Shifting the density of five strictly correlated dipoles on 9 sites of a Lieb lattice

A finite lattice model has five dipoles, at most one per site. The sites are A (0,0), B (0,1), C (1,1), D (2,1), E (3,1), F (4,1), G (5,1), H (0,2), J (2,2):

  A
  B C D E F G
  H   J

The dipolar pair energy 400/r³ is rounded to w = 400, 141, 50, 36, 18, 15, 13, 6, 6, 3, 3 at squared distances r² = 1, 2, 4, 5, 8, 9, 10, 16, 17, 25, 26. For 0 ≤ x ≤ 0.6 the mean occupations are ρ = A 0.7 − x, B 1 − x, C 0.7, D 0.5, E 0.4, F 0.2 + x, G 0.1 + x, H 1 − x, J 0.4 + x. A plan is a mixture of configurations (lists of occupied sites) with these means, and V(x) is the least mean repulsion of any plan.

The pair energies are
    B   C   D   E   F   G   H   J
A 400 141  36  13   6   3  50  18
B     400  50  15   6   3 400  36
C         400  50  15   6 141 141
D             400  50  15  36 400
E                 400  50  13 141
F                     400   6  36
G                           3  13
H                              50

Lower bounds. For a potential u on the sites, let c be the least of repulsion minus summed u over the 126 configurations. Averaging over a plan gives V(x) ≥ c + Σ u_i ρ_i(x), a line of slope u_F + u_G + u_J − u_A − u_B − u_H. Each u below is optimal at the stated x, and a configuration that attains c is in brackets.
1. At x = 0, u = (600, 1229, 1058, 641, 210, 44, 0, 632, 364) has c = 2054 − 4160 = −2106 (ABCDH) and Σuρ = 3580.5 − 2053x, so V ≥ 1474.5 − 2053x.
2. At x = 0.6, u = (0, 279, 746, 699, 417, 618, 233, 32, 436) has c = 1243 − 2499 = −1256 (ACDFJ) and Σuρ = 1670.8 + 976x, so V ≥ 414.8 + 976x.
3. Lines 1 and 2 cross at x ≈ 0.35, where u = (258, 869, 710, 565, 218, 64, 0, 514, 288) has c = 1040 − 2270 = −1230 (ABDFH) and Σuρ = 2558.3 − 1289x, so V ≥ 1328.3 − 1289x.
4. Lines 1 and 3 cross at x ≈ 0.19, where u = (500, 1129, 964, 759, 206, 50, 0, 532, 486) has c = 1355 − 3285 = −1930 (ABCEJ) and Σuρ = 3352.1 − 1625x, so V ≥ 1422.1 − 1625x.
5. Lines 2 and 3 cross at x ≈ 0.40, where u = (0, 499, 704, 671, 389, 576, 191, 252, 394) has c = 881 − 2203 = −1322 (ACDFH) and Σuρ = 2026.8 + 410x, so V ≥ 704.8 + 410x.
6. Lines 1 and 4 cross at x ≈ 0.12, where u = (590, 1219, 1048, 747, 200, 44, 0, 622, 480) has c = 1355 − 3537 = −2182 (ABCEJ) and Σuρ = 3641.9 − 1907x, so V ≥ 1459.9 − 1907x.
7. Lines 3 and 4 cross at x ≈ 0.28, where u = (470, 1093, 934, 777, 218, 64, 0, 526, 500) has c = 1040 − 2930 = −1890 (ABDFH) and Σuρ = 3290.3 − 1525x, so V ≥ 1400.3 − 1525x.
8. Lines 3 and 5 cross at x ≈ 0.37, where u = (0, 382, 368, 452, 68, 138, 74, 135, 175) has c = 881 − 1093 = −212 (ACDFH) and Σuρ = 1132.8 − 130x, so V ≥ 920.8 − 130x.
9. Lines 2 and 5 cross at x ≈ 0.51, where u = (0, 279, 704, 671, 389, 576, 191, 32, 394) has c = 881 − 1983 = −1102 (ACDFH) and Σuρ = 1586.8 + 850x, so V ≥ 484.8 + 850x.
10. Lines 4 and 6 cross at x ≈ 0.13, where u = (500, 1129, 958, 747, 200, 44, 0, 532, 480) has c = 1355 − 3267 = −1912 (ABCEJ) and Σuρ = 3335.9 − 1637x, so V ≥ 1423.9 − 1637x.
11. Lines 4 and 7 cross at x ≈ 0.22, where u = (470, 1097, 934, 759, 204, 50, 0, 530, 486) has c = 1040 − 2906 = −1866 (ABDFH) and Σuρ = 3275.3 − 1561x, so V ≥ 1409.3 − 1561x.
12. Lines 3 and 7 cross at x ≈ 0.31, where u = (270, 893, 734, 577, 218, 64, 0, 526, 300) has c = 1040 − 2330 = −1290 (ABDFH) and Σuρ = 2630.3 − 1325x, so V ≥ 1340.3 − 1325x.
13. Lines 3 and 8 cross at x ≈ 0.35, where u = (0, 382, 331, 415, 68, 101, 37, 135, 138) has c = 881 − 982 = −101 (ACDFH) and Σuρ = 1062.5 − 241x, so V ≥ 961.5 − 241x.
14. Lines 2 and 9 cross at x ≈ 0.56, where u = (0, 279, 718, 671, 389, 590, 205, 32, 408) has c = 1243 − 2387 = −1144 (ACDFJ) and Σuρ = 1606.4 + 892x, so V ≥ 462.4 + 892x.

Upper bounds. At both ends, and wherever the highest line changes, a plan attains it:
x = 0: 0.3 BCEHJ + 0.2 ABCDH + 0.2 ABDFH + 0.1 ABCEH + 0.1 ABCHJ + 0.1 ABDGH costs 0.3·1387 + 0.2·2054 + 0.2·1040 + 0.1·1623 + 0.1·1777 + 0.1·996 = 1474.5.
Lines 1 and 6, x = 14.6/146 = 0.1: 0.3 ABDFH + 0.2 BCDGH + 0.2 BCEHJ + 0.1 ABCEJ + 0.1 ABCHJ + 0.1 ACEHJ costs 0.3·1040 + 0.2·1454 + 0.2·1387 + 0.1·1355 + 0.1·1777 + 0.1·758 = 1269.2.
Lines 6 and 10, x = 36/270 = 2/15: 7/30 ABDFH + 0.2 BCDGH + 2/15 ABCEJ + 2/15 ACEHJ + 2/15 BCEHJ + 0.1 BCFHJ + 1/30 ABDGH + 1/30 ABDHJ costs (7/30)·1040 + 0.2·1454 + (2/15)·1355 + (2/15)·758 + (2/15)·1387 + 0.1·1231 + (1/30)·996 + (1/30)·1476 = 36169/30.
Lines 10 and 4, x = 1.8/12 = 0.15: 0.25 ABDFH + 0.2 BCDGH + 0.15 ACEHJ + 0.1 ABCEJ + 0.1 BCEHJ + 0.1 BCFHJ + 0.05 ABDHJ + 0.05 BCEGJ costs 0.25·1040 + 0.2·1454 + 0.15·758 + 0.1·1355 + 0.1·1387 + 0.1·1231 + 0.05·1476 + 0.05·855 = 1178.35.
Lines 4 and 11, x = 12.8/64 = 0.2: 0.2 ABDFH + 0.2 ACEHJ + 0.2 BCEGJ + 0.1 ABDHJ + 0.1 BCDFH + 0.1 BCDGH + 0.1 BCFHJ costs 0.2·1040 + 0.2·758 + 0.2·855 + 0.1·1476 + 0.1·1504 + 0.1·1454 + 0.1·1231 = 1097.1.
Lines 11 and 7, x = 9/36 = 0.25: 0.25 BCEGJ + 0.2 BCDFH + 0.15 ABDFH + 0.15 ACEHJ + 0.1 ACFHJ + 0.1 BDGHJ + 0.05 ABDHJ costs 0.25·855 + 0.2·1504 + 0.15·1040 + 0.15·758 + 0.1·604 + 0.1·1006 + 0.05·1476 = 1019.05.
Lines 7 and 12, x = 60/200 = 0.3: 0.3 BCEGJ + 0.1 ABDFH + 0.1 ACDFH + 0.1 ACEHJ + 0.1 ACFHJ + 0.1 BCDFH + 0.1 BDFHJ + 0.1 BDGHJ costs 0.3·855 + 0.1·1040 + 0.1·881 + 0.1·758 + 0.1·604 + 0.1·1504 + 0.1·1070 + 0.1·1006 = 942.8.
Lines 12 and 3, x = 12/36 = 1/3: 1/3 BCEGJ + 0.2 ACDFH + 0.2 BDFHJ + 0.1 ACFHJ + 1/15 BDGHJ + 1/30 ABDFH + 1/30 ACEHJ + 1/30 BCEGH costs (1/3)·855 + 0.2·881 + 0.2·1070 + 0.1·604 + (1/15)·1006 + (1/30)·1040 + (1/30)·758 + (1/30)·1081 = 26959/30.
Lines 3 and 13, x = 366.8/1048 = 0.35: 0.35 BCEGJ + 0.25 BDFHJ + 0.2 ACDFH + 0.1 ACFHJ + 0.05 ACEGH + 0.05 BDGHJ costs 0.35·855 + 0.25·1070 + 0.2·881 + 0.1·604 + 0.05·470 + 0.05·1006 = 877.15.
Lines 13 and 8, x = 40.7/111 = 11/30: 11/30 BCEGJ + 0.2 ACDFH + 0.2 BDFHJ + 0.1 ACFHJ + 1/30 ADFHJ + 1/30 BDFGH + 1/30 BDGHJ + 1/30 CEGHJ costs (11/30)·855 + 0.2·881 + 0.2·1070 + 0.1·604 + (1/30)·688 + (1/30)·969 + (1/30)·1006 + (1/30)·608 = 13097/15.
Lines 8 and 5, x = 216/540 = 0.4: 0.3 BCEGJ + 0.2 ACDFH + 0.2 BDFHJ + 0.1 ACFHJ + 0.1 BDFGJ + 0.1 CEGHJ costs 0.3·855 + 0.2·881 + 0.2·1070 + 0.1·604 + 0.1·1009 + 0.1·608 = 868.8.
Lines 5 and 9, x = 220/440 = 0.5: 0.3 BDFGJ + 0.2 BCEGJ + 0.1 ACDFH + 0.1 ACFHJ + 0.1 CDFHJ + 0.1 CEFHJ + 0.1 CEGHJ costs 0.3·1009 + 0.2·855 + 0.1·881 + 0.1·604 + 0.1·1275 + 0.1·993 + 0.1·608 = 909.8.
Lines 9 and 14, x = 22.4/42 = 8/15: 0.3 BDFGJ + 1/6 BCEGJ + 2/15 CEFHJ + 0.1 ACFHJ + 0.1 CEGHJ + 1/15 ACDFJ + 1/15 CDFGH + 1/15 CDFHJ costs 0.3·1009 + (1/6)·855 + (2/15)·993 + 0.1·604 + 0.1·608 + (1/15)·1243 + (1/15)·1072 + (1/15)·1275 = 14072/15.
Lines 14 and 2, x = 47.6/84 = 17/30: 0.3 BDFGJ + 0.2 CEGHJ + 1/6 CEFHJ + 2/15 ACDFJ + 0.1 BCFGJ + 1/30 BCEGJ + 1/30 CDFGH + 1/30 CDFHJ costs 0.3·1009 + 0.2·608 + (1/6)·993 + (2/15)·1243 + 0.1·1056 + (1/30)·855 + (1/30)·1072 + (1/30)·1275 = 14518/15.
x = 0.6: 0.3 BDFGJ + 0.2 CEFHJ + 0.2 CEGHJ + 0.1 ACDFJ + 0.1 BCFGJ + 0.1 CDFGJ costs 0.3·1009 + 0.2·993 + 0.2·608 + 0.1·1243 + 0.1·1056 + 0.1·1476 = 1000.4.
Mixing neighbouring plans attains it in between, so V is exact throughout. Its greatest sag below its end-to-end chord is 320.79, and relative to that the largest gap was 38% with 2 lines, 19% with 3 or 4, 5.6% with 5 to 7, 1.7% with 8, 0.52% with 9 to 12 and 0.29% with 13.

At a kink two potentials are optimal, so their difference stops a combination of counts n from fluctuating:
x | slope | in every optimal plan
0.1 | −2053 → −1907 | 63n(J) + 58n(D) + 5n(FG) = 63, and also n(DJ) = 1
2/15 | −1907 → −1637 | n(ABCH) = 3
0.15 | −1637 → −1625 | 2n(D) + n(CEFJ) = 3
0.2 | −1625 → −1561 | 16n(B) + 15n(AC) + n(EH) = 32, and also n(ABC) = 2
0.25 | −1561 → −1525 | 9n(D) + 7n(EFJ) − 2n(BH) = 12, and also n(DEFJ) = 2
0.3 | −1525 → −1325 | n(EFGH) = 2
1/3 | −1325 → −1289 | n(EFG) − n(BC) = 0
0.35 | −1289 → −241 | 187n(FG) − 108n(A) − 229n(CH) − 337n(B) = −379, and also n(AB) = 1
11/30 | −241 → −130 | n(ABEH) = 2
0.4 | −130 → 410 | 107n(F) + 73n(C) + 68n(E) + 34n(DJ) − 39n(A) = 175, and also n(EF) = 1
0.5 | 410 → 850 | n(BH) = 1
8/15 | 850 → 892 | n(CFGJ) = 3
17/30 | 892 → 976 | n(ABH) = 1
For any bias b between −1289 and −241, V(x) − bx is least at x = 0.35.